Bounds on the charge gap of a C₁₁H₁₁ radical with one square in the Hubbard model

The molecule is C₁₁H₁₁, with the SMILES [CH2]C(=CC=C)C1=CC(C=C)=C1. Its 11 carbons, numbered in that order, have one π orbital each, and the 11 bonds are 1–2–3–4–5, 6–7–8–9–10, 2–6, 6–11 and 8–11. The Hamiltonian is H = −t Σ hᵢⱼ + U Σ nᵢ↑nᵢ↓, where hᵢⱼ = Σσ (c†ᵢσ cⱼσ + h.c.) hops along a bond. Here t = 1 and U = 8, so energies are in units of t.

E(N) is the lowest energy of this finite lattice model with N π electrons and any spin. We bound Δ = E(12) + E(10) − 2E(11), the model's ionization energy less its electron affinity.

Bounds are rounded outwards (lower ones down, upper ones up). Differences and percentages come from the printed numbers.

The Hückel levels are ±2.3418, ±1.7689, ±1.2532, ±0.9035 and 0 (three times), so 11 free electrons leave an open shell, with three in the three orbitals at 0. The graph is bipartite, so particle–hole symmetry gives E(12) = E(10) + 8.

energy | N = 10 | N = 11 | N = 12 | second difference
free electrons | −12.5348 | −12.5348 | −12.5348 | 0.0000
least interaction energy | 0 | 0 | 8 | 8
best determinant found (upper bounds) | −3.758 | −2.680 | 4.242 | 5.844
Lanczos vector (upper bounds) | −5.014 | −3.518 | 2.986 | 5.008

The Lanczos vectors have spins 1, 1/2 and 1. To prove Δ > 0, lower bounds on E(10) and E(12) must add up to more than 2×(−3.518) = −7.036. For each N we minimize ⟨H⟩ over moments for which ⟨A†B⟩ is a positive semidefinite matrix and ⟨A†(Σnᵢ − N)⟩ = 0, averaging over the symmetry (7↔11), and verify the dual solution in interval arithmetic. For N = 11 every multiplet has a member with total Sᶻ = ½, so that is fixed too. Rung 0 draws A and B from 1, cᵢσ, nᵢ, nᵢ↑nᵢ↓, cᵢ↑cᵢ↓ and the spins Sᵢ, and each later rung adds a family, all together with adjoints, spin-rotated images and i ↔ j.

rung | added | most moments | seconds | E(10) ≥ | E(11) ≥ | E(12) ≥ | Δ ≥ | Δ ≤
0 | – | 387 | 0.6 | −12.535 | −12.535 | −4.535 | −10.034 | 23.042
1 | nᵢ↓cᵢ↑ on the 11 atoms | 524 | 0.9 | −6.870 | −4.501 | 1.130 | 1.296 | 6.974
2 | Sᶻᵢcⱼ↑ + S⁻ᵢcⱼ↓ on the 11 bonds | 985 | 3.4 | −5.972 | −3.908 | 2.028 | 3.092 | 5.788
3 | Sᶻᵢcₖ↑ + S⁻ᵢcₖ↓ on the 12 pairs i, k two bonds apart | 1781 | 13 | −5.650 | −3.641 | 2.350 | 3.736 | 5.254
4 | S⁺ᵢcⱼ↓ on the 11 bonds | 2731 | 33 | −5.647 | −3.638 | 2.353 | 3.742 | 5.248
5 | nᵢcⱼ↑ on the 11 bonds | 3875 | 91 | −5.513 | −3.631 | 2.487 | 4.010 | 5.234
6 | c†ᵢσ cⱼσ′ and cᵢσ cⱼσ′ on the 11 bonds | 4391 | 129 | −5.510 | −3.629 | 2.490 | 4.016 | 5.230

Rung 1 is the first to prove Δ > 0. By the last, 11 electrons are favoured over both 10 and 12 for every chemical potential between −3.518 + 5.510 = 1.992 and 2.490 + 3.518 = 6.008. Rung 2 shows that the determinants' 5.844 is too high. The last brackets on the three energies are 0.496, 0.111 and 0.496 wide, which makes that on Δ 1.214 wide, or 24% of the trial states' |Δ|.

Rung 4 gives these bounds when it is told less about the sector.

rung 4 with | E(10) ≥ | E(11) ≥ | E(12) ≥ | Δ ≥ | Δ ≤
no condition on Sᶻ | −5.647 | −3.654 | 2.353 | 3.742 | 5.280
only ⟨Σnᵢ⟩ = N | −5.647 | −3.654 | 2.353 | 3.742 | 5.280

These are some of the last rung's uncertified moments, with the symmetry-averaged trial states' in brackets.

moment | N = 10 | N = 11 | N = 12
⟨n₁⟩ | 0.940 (0.940) | 1.000 (1.000) | 1.060 (1.060)
⟨n₂⟩ | 0.843 (0.835) | 1.000 (1.000) | 1.157 (1.165)
⟨n₃⟩ | 0.894 (0.924) | 1.000 (1.000) | 1.106 (1.076)
⟨n₄⟩ | 0.939 (0.964) | 1.000 (1.000) | 1.061 (1.036)
⟨n₅⟩ | 0.964 (0.984) | 1.000 (1.000) | 1.036 (1.016)
⟨n₆⟩ | 0.848 (0.774) | 1.000 (1.000) | 1.152 (1.226)
⟨n₇⟩ | 0.904 (0.913) | 1.000 (1.000) | 1.096 (1.087)
Σ⟨nᵢ↑nᵢ↓⟩ | 0.300 (0.308) | 0.391 (0.378) | 1.300 (1.308)

For other values of U rung 3 gives:

U | E(10) | E(11) | E(12) | Δ ≥ | trial Δ | Δ ≤
1 | [−10.745, −10.639] | [−10.379, −10.299] | [−9.745, −9.639] | 0.108 | 0.320 | 0.480
2 | [−9.346, −9.125] | [−8.621, −8.487] | [−7.346, −7.125] | 0.282 | 0.724 | 0.992
4 | [−7.473, −7.034] | [−6.132, −5.965] | [−3.473, −3.034] | 0.984 | 1.862 | 2.196
16 | [−4.359, −3.673] | [−1.915, −1.864] | [11.641, 12.327] | 11.010 | 12.382 | 12.484